A ring of 25 squares around 1/6 of a flux quantum

· · · A B · · ·
· C D E F G H I
J K ○ ○ ○ L M ·
N O P Q ○ ○ R ·
S T U V W X Y ·

A flux f = 1/6 threads the hole ○, and the lettered unit squares are field-free, with Neumann walls. Bound the lowest eigenvalue λ₁ of the continuum magnetic Laplacian.

Bounds, including those on the difference between two levels, are rounded outwards (lower ones down, upper ones up). Gaps and that difference come from the printed bounds.

For an upper bound, let ψ have constant modulus, and let its phase change only across the strips from the hole to the outside: D, R, W and X of length 1; AE, BF, GL, JK, LM, PU and QV of length 2; NOPQ of length 4. They cross at right angles in L, P and Q, and add like resistors, to Σ1/length = 31/4, so λ₁ ≤ (π/3)²/(25×31/4) ≤ 0.00566.

From below, split ψ into its means on the squares and a remainder, which costs at least π². That gives 1/λ₁ ≤ 1/a + 1/π², where a is the lowest level of the squares' graph Laplacian, with the phase π/3 on VW. Less 0.00341, that matrix has these Gaussian pivots:

square | neighbours | diagonal | pivot
A | B E | 1.99659 | 1.997
B | A F | 1.99659 | 1.496
C | D K | 1.99659 | 1.997
D | C E | 1.99659 | 1.496
E | A D F | 2.99659 | 1.659
F | B E G | 2.99659 | 1.254
G | F H L | 2.99659 | 2.199
H | G I M | 2.99659 | 2.542
I | H | 0.99659 | 0.603
J | K N | 1.99659 | 1.997
K | C J O | 2.99659 | 1.675
L | G M | 1.99659 | 1.398
M | H L R | 2.99659 | 1.135
N | J O S | 2.99659 | 2.342
O | K N P T | 3.99659 | 2.657
P | O Q U | 2.99659 | 2.620
Q | P V | 1.99659 | 1.615
R | M Y | 1.99659 | 1.108
S | N T | 1.99659 | 1.429
T | O S U | 2.99659 | 1.458
U | P T V | 2.99659 | 1.418
V | Q U W | 2.99659 | 1.067
W | V X | 1.99659 | 1.059
X | W Y | 1.99659 | 1.053
Y | R X | 1.99659 | 0.00019

All 25 are positive, so a > 0.00341 and λ₁ ≥ 0.00340. On Crouzeix–Raviart triangles of diameter h:

h | edges | Liu's bound | linear Ritz | gap/Ritz | time
1 | 169 | 0.00373 | 0.00459 | 19% | 30 ms
1/2 | 638 | 0.00394 | 0.00429 | 8.2% | 70 ms
1/4 | 2476 | 0.00403 | 0.00418 | 3.6% | 90 ms
1/8 | 9752 | 0.004074 | 0.004129 | 1.3% | 0.5 s

Given Liu's bound on a higher level, Lehmann–Goerisch with quartic elements encloses two.

f | graph bound | given | λ₁ | λ₂ | strips' bound
1/10 | 0.00122 | λ₃ ≥ 0.225 | 0.001480 to 0.001481 | 0.09881 to 0.09883 | 4π²/19375 ≤ 0.00204
1/6 | 0.00340 | λ₃ ≥ 0.237 | 0.004100 to 0.004101 | 0.09016 to 0.09017 | 4π²/6975 ≤ 0.00566
1/5 | 0.00490 | λ₃ ≥ 0.245 | 0.005892 to 0.005893 | 0.08504 to 0.08506 | 16π²/19375 ≤ 0.00816
3/10 | 0.0108 | λ₃ ≥ 0.271 | 0.01312 to 0.01313 | 0.06855 to 0.06856 | 36π²/19375 ≤ 0.0184
2/5 | 0.0189 | λ₃ ≥ 0.298 | 0.02283 to 0.02284 | 0.05251 to 0.05253 | 64π²/19375 ≤ 0.0327
9/20 | 0.0234 | λ₃ ≥ 0.308 | 0.02810 to 0.02811 | 0.04559 to 0.04561 | 81π²/19375 ≤ 0.0413
1/2 | 0.0261 | λ₃ ≥ 0.313 | 0.03127 to 0.03128 | 0.04186 to 0.04188 | 4π²/775 ≤ 0.0510

At f = 1/2 they avoid crossing by 0.0105 to 0.0107, and the lower quartic state has these probabilities, in percent and uncertified:

  ·   ·   · 4.1 3.6   ·   ·   ·
  · 6.4 5.4 4.3 3.2 1.9 1.3 1.3
7.1 6.8   ○   ○   ○ 1.3 0.8   ·
7.2 6.8 6.0 5.1   ○   ○ 0.1   ·
7.1 6.7 5.8 4.4 2.4 0.8 0.1   ·